A wire network of four cells at flux 2/5 per square

· · 1 · · ·
· · 2 2 · ·
· · 2 2 3 3
· 2 2 2 2 ·
2 2 2 · · ·
· · 4 · · ·

Equal digits mark the unit squares of one cell, and thin wires follow the cells' outlines. With f = 2/5 flux quanta per square, bound the lowest eigenvalue λ of (−i d/ds − a)², where a is the vector potential along a wire and junctions are Kirchhoff. In a superconductor, λ sets the Little–Parks shift of Tc.

Bounds are rounded outwards (lower ones down, upper ones up). Percentages come from the printed bounds.

From the picture's lower left corner, the junctions are at A(2, 5), B(3, 5), C(4, 4), D(5, 3), E(2, 1), F(3, 1). A ring of length P whose flux is δ from an integer costs at least (2πδ/P)². Share out each wire's kinetic energy among rings:

cells enclosed | wires | P | flux | level | share | share×level ≥
1 | AB AB′ | 4 | 2/5 | π²/25 | 1/6 | 0.0657
2 | AB AE BC CD DF EF | 18 | 22/5 | 4π²/2025 | 2/3 | 0.0129
3 | CD CD′ | 6 | 4/5 | π²/225 | 1/3 | 0.0146
4 | EF EF′ | 4 | 2/5 | π²/25 | 1/6 | 0.0657
1, 2, 3 | AB′ AE BC CD′ DF EF | 22 | 28/5 | 4π²/3025 | 1/6 | 0.0021
2, 3, 4 | AB AE BC CD′ DF EF′ | 22 | 28/5 | 4π²/3025 | 1/6 | 0.0021

No wire's shares may exceed 1 in all, and each wire collects share×level from every ring through it. The phase θ is for later.

wire | cells beside it | ℓ | θ = 2πf∫x dy | share used | cost per probability
AB | 1, 2 | 1 | 0 | 1 | 0.0657 + 0.0129 + 0.0021 = 0.0807
AB′ | 1 | 3 | −4π/5 | 1/3 | 0.0657 + 0.0021 = 0.0678
AE | 2 | 8 | −4π | 1 | 0.0129 + 0.0021 + 0.0021 = 0.0171
BC | 2 | 2 | −16π/5 | 1 | 0.0129 + 0.0021 + 0.0021 = 0.0171
CD | 2, 3 | 2 | −16π/5 | 1 | 0.0129 + 0.0146 = 0.0275
CD′ | 3 | 4 | −24π/5 | 2/3 | 0.0146 + 0.0021 + 0.0021 = 0.0188
DF | 2 | 4 | −32π/5 | 1 | 0.0129 + 0.0021 + 0.0021 = 0.0171
EF | 2, 4 | 1 | 0 | 1 | 0.0129 + 0.0657 + 0.0021 = 0.0807
EF′ | 4 | 3 | 4π/5 | 1/3 | 0.0657 + 0.0021 = 0.0678

The cheapest wire bounds the whole, so λ ≥ 0.0171, set by AE, BC and DF. From above, London's trial state has constant modulus. If its phase winds (0, 5, 1, 0) times around the cells, its loop currents 2πj obey Kirchhoff's equations, with lengths as resistances and winding − flux as the source:

4j₁ − j₂ = −2/5
−j₁ + 18j₂ − 2j₃ − j₄ = 5 − 22/5
−2j₂ + 6j₃ = 1 − 4/5
−j₂ + 4j₄ = −2/5

Thus j ≈ (−0.09307, 0.02772, 0.04257, −0.09307), and Σj×(right side) ≈ 0.09960. Times 4π², over the total length 28, this gives λ ≤ 0.1405. The windings (0, 4, 1, 0) give the next-lowest value, 0.1461.

Solving on each wire gives an exact count. The levels below k² number Σ⌊kℓ/π⌋ plus the negative pivots of the Hermitian matrix with diagonal Σ cot kℓ and off-diagonals −Σexp(iθ)/sin kℓ.

Here every kℓ is below π, so only the pivots count.

k | pivots, A to F | count
0.2829 | 3.49, 3.92, 2.73, 0.328, 2.16, 0.0093 | 0
0.283 | 3.49, 3.92, 2.73, 0.326, 2.15, −0.0091 | 1

The count gives 0.080032 ≤ λ ≤ 0.080089. The rings reach 21% of that upper bound, and London's exceeds it by 75%.

The three methods at this and other fields:

flux f | rings' bound, best shares | λ | London's bound | windings
1/12 | 0.00359 | 0.0107 to 0.0108 | 0.0115 | (0, 1, 0, 0)
1/6 | 0.0143 | 0.0357 to 0.0358 | 0.0458 | (0, 2, 0, 0)
1/4 | 0.0195 | 0.0613 to 0.0614 | 0.103 | (0, 3, 0, 0)
1/3 | 0.0131 | 0.0793 to 0.0794 | 0.111 | (0, 4, 1, 0)
2/5 | 0.0175 | 0.080032 to 0.080089 | 0.141 | (0, 5, 1, 0)
5/12 | 0.0192 | 0.0727 to 0.0728 | 0.135 | (0, 5, 1, 0)
1/2 | 0.0135 | 0.0561 to 0.0562 | 0.182 | (0, 6, 1, 0)